Frustrating spins 1 on a 7-site fragment of the face-centred cubic lattice

All 7 sites have spin s = 1. H = Σ J Sᵢ·Sⱼ over 13 bonds:
J = 1 on 1–3, 1–6, 2–6, 3–5, 3–7, 4–6, 5–6
J = x on 1–2, 1–4, 1–5, 2–4, 3–6, 5–7
As x rises from 0, bound the first point x* at which the ground state's total spin changes.

Bounds are rounded outwards (lower ones down, upper ones up), and the intercepts and slopes of the states' lines are rounded up. Percentages come from the printed bounds.

Write H = A + xB. For x ≤ 0, Lieb–Mattis applies to the sublattices {1,2,4,5,7} and {3,6}, of spins 5×1 = 5 and 2×1 = 2, so S = 3. Let E be the lowest energy with S = 3, and F that of the other 7 sectors. Certified diagonalization (<0.1 s) gives, at x = 0:
S | multiplets | energy ≥ | slope ⟨B⟩ ≤
0 | 36 | −6.554 | 1.623
1 | 91 | −7.462 | 3.108
2 | 105 | −8.230 | 4.445
3 | 84 | −8.881 | 5.683
4 | 49 | −6.196 | 5.512
5 | 21 | −2.665 | 5.544
6 | 6 | 1.686 | 5.676
The one sector left out has energy ≥ 6.999.

Split B into solvable pieces, with S(…) summing spins:
  0.5 S(1,2,4)² ≥ 0
  S₅·S(1,7) ≥ −1×(2 + 1) = −3
  S₃·S₆ ≥ −1×(1 + 1) = −2
Subtract the squares' s(s+1) terms, 1.5×2 = 3. So B ≥ −3 − 2 − 3 = −8. By Weyl, F ≥ −8.23 − 8x while E's state at x = 0 gives E ≤ −8.88 + 5.683x, so x* ≥ 0.65/13.683 ≥ 0.0475.

E and F are concave, so they lie above their chords and below their states' lines ⟨A⟩ + x⟨B⟩. The spin holds while one of E's lines is under F's chords, and has changed once one of F's lines is under E's chords. A coarse scan first finds the spin changed at x = 0.5, so start there.
x = 0.5: E ≥ −6.172 with line −8.566 + 4.789x, and F ≥ −7.384 (S = 1) with line −5.736 − 3.294x.
  −8.88 + 5.683x minus F's chord is −0.65 at 0 and 1.3455 at 0.5, so x* ≥ 0.5×0.65/1.9955 ≥ 0.16.
  −5.736 − 3.294x minus E's chord is 3.145 at 0 and −1.211 at 0.5, so x* ≤ 0.5×3.145/4.356 ≤ 0.37.
x = 0.3: E ≥ −7.208 with line −8.833 + 5.421x, and F ≥ −7.155 (S = 2) with line −7.86 + 2.355x.
  [0, 0.3] is safe: at worst, at 0.3, −7.206 < −7.155.
  −8.833 + 5.421x minus F's chord is −0.0517 at 0.3 and 1.2615 at 0.5, so x* ≥ 0.3 + 0.2×0.0517/1.3132 ≥ 0.307.
  −7.86 + 2.355x minus E's chord is 0.0545 at 0.3 and −0.5105 at 0.5, so x* ≤ 0.3 + 0.2×0.0545/0.565 ≤ 0.320.
x = 0.325: E ≥ −7.0723 with line −8.8204 + 5.379x, and F ≥ −7.0986 (S = 2) with line −7.7833 + 2.1069x.
  −8.8204 + 5.379x minus F's chord is −0.0517 at 0.3 and 0.026375 at 0.325, so x* ≥ 0.3 + 0.025×0.0517/0.078075 ≥ 0.3165.
  −7.7833 + 2.1069x minus E's chord is 0.05677 at 0.3 and −0.0262575 at 0.325, so x* ≤ 0.3 + 0.025×0.05677/0.0830275 ≤ 0.3171.

So 0.3165 ≤ x* ≤ 0.3171. The width is 0.19% of the lower end, and Weyl's bound reached 15% of that end. To first order in x, S = 2 would cross at (−8.23 + 8.881)/(5.683 − 4.445) ≈ 0.526. Classical spins start to cant near 0.305. Further diagonalization finds a ground state with S = 2 at x = 0.318; S = 1 at x = 0.5; S = 0 at x = 1, 1.5, 2, 3, 5 and 10.